Electron capture from hydrogen (n = 2) into F⁸⁺ (n = 13)

An electron in ℝ³ has H = −½Δ − 9/r_A − 1/r_B in atomic units, with A and B fixed R apart. In ξ = (r_A+r_B)/R and η = (r_B−r_A)/R, the level 13qπ of FH⁹⁺ has axial angular momentum m = 1, no node in ξ and 11 nodes in η, and 14rπ has one more in η (the names are those of the united atom). How close do their energies E come for 50 ≤ R ≤ 80?

Bounds are rounded outwards (lower ones down, upper ones up). Percentages and the tables' bounds on the gap come from the printed numbers.

A's n = 13 parabolic state with n₁ = 0, n₂ = 11 has E ≈ −0.2396 − 1/R − 143/(6R²) − 5239/(9R³), and B's n = 2 state with n₂ = 0 has E ≈ −1/8 − 9/R + 54/R³. To order 1/R these uncertified curves meet at 8/(155/1352) = 69.8, and with all their terms at 65.3. Their combinations have 11 + 0 = 11 or 12 nodes in η.

With E = −2p²/R², 2r_Ar_B(H−E) is the sum of X = −∂(ξ²−1)∂ + 1/(ξ²−1) + p²(ξ²−1) − 10Rξ on ξ > 1 and Y = −∂(1−η²)∂ + 1/(1−η²) + p²(1−η²) − 8Rη on |η| < 1. Both levels use X's lowest eigenvalue α, with Y's twelfth or 13th β. Those never coincide, so 13qπ and 14rπ can't cross. As α + β grows with p and vanishes at a level, the level is above a trial energy exactly when α + β > 0 there. On Laguerre and Legendre series, X and Y are diagonal plus a sum of squares. Dropping the squares beyond a cut gives exact floors under α and β, and zeroing the coefficients beyond it gives ceilings.
At R = 64.612 and p = 23.4953, 13qπ has α ≤ −581.827 and β ≤ 581.822, so α + β ≤ −0.005, and 14rπ has α ≥ −581.828 and β ≥ 581.833, so α + β ≥ 0.005. In Y, 552.0(1−η²) − 516.9η crests at η = −0.47 with the value 673.0, 91.2 above 13qπ's β ≈ 581.8, so the electron has to tunnel from B to A.

At 64.612, cuts at N Laguerre and L Legendre terms give:
N | L | 13qπ | 14rπ | apart by at least | time
3 | 32 | [−0.2722, −0.2644] | [−0.2657, −0.2603] | overlap | 30 ms
3 | 35 | [−0.2663, −0.2644] | [−0.2657, −0.2640] | overlap | 30 ms
4 | 38 | [−0.264504, −0.264466] | [−0.264474, −0.264450] | overlap | 40 ms
4 | 41 | [−0.2644781, −0.2644689] | [−0.2644636, −0.2644569] | 0.0000053 | 40 ms
5 | 41 | [−0.2644696, −0.2644692] | [−0.2644576, −0.2644572] | 0.0000116 | 40 ms
6 | 45 | [−0.2644693, −0.2644692] | [−0.2644573, −0.2644572] | 0.0000119 | 40 ms

From 50 to 80 the two trade places. The last column has each one's probability (uncertified) of being on B's side of the crest in Y's potential.
R | 13qπ | 14rπ | gap ≤ | on B
50 | [−0.306, −0.305] | [−0.280, −0.279] | 0.027 | >0.99, 0.03
64.59 | [−0.264513, −0.264512] | [−0.264476, −0.264475] | 3.8×10⁻⁵ | 0.97, 0.03
64.605 | [−0.264482, −0.264481] | [−0.264465, −0.264464] | 1.8×10⁻⁵ | 0.84, 0.16
64.612 | [−0.26446930, −0.26446929] | [−0.26445730, −0.26445729] | 1.21×10⁻⁵ | 0.52, 0.48
64.62 | [−0.264461, −0.264460] | [−0.264444, −0.264443] | 1.8×10⁻⁵ | 0.15, 0.85
64.63 | [−0.264453, −0.264452] | [−0.264424, −0.264423] | 3.0×10⁻⁵ | 0.04, 0.96
80 | [−0.258, −0.257] | [−0.238, −0.237] | 0.021 | <0.01, >0.99

A table says nothing between its rows, but the product RE falls as R grows, by the virial theorem. So on a stretch [x, y] the gap is at least (y × 14rπ's floor at y − x × 13qπ's ceiling at x)/y. For instance,
on [74.5, 80], (74.5×0.259 − 80×0.238)/80 ≥ 0.00319;
on [71, 74.5], (71×0.261 − 74.5×0.246)/74.5 ≥ 0.00273;
on [68.8, 71], (68.8×0.262 − 71×0.2519)/71 ≥ 0.00198;
on [64.6124, 64.6138], (64.6124×0.2644687 − 64.6138×0.2644547)/64.6138 ≥ 8.26×10⁻⁶;
on [64.611, 64.6124], (64.611×0.2644707 − 64.6124×0.2644568)/64.6124 ≥ 8.16×10⁻⁶;
on [64.6094, 64.611], (64.6094×0.2644733 − 64.611×0.2644587)/64.611 ≥ 8.05×10⁻⁶;
on [53.6, 57.8], (53.6×0.293 − 57.8×0.27)/57.8 ≥ 0.00170;
on [50, 53.6], (50×0.305 − 53.6×0.275)/53.6 ≥ 0.00951.
44 stretches prove a gap of at least 7.00×10⁻⁶, 65 stretches (3.2 s) prove 1.10×10⁻⁵, and 111 stretches (5.1 s) prove 1.18×10⁻⁵. So the least gap is in [1.18×10⁻⁵, 1.21×10⁻⁵], which fixes it to 2.5%; its top end is 0.0097% of hydrogen's n = 2 binding energy.

The slopes of the two series differ by 8/R² − 47.7/R³ − 1908/R⁴ = 0.00163 at R = 64.6. With that, Landau–Zener theory (no bound) gives even odds of capture in one passage at the radial speed π(1.21×10⁻⁵)²/(2 ln 2 × 0.00163) = 2.0×10⁻⁷.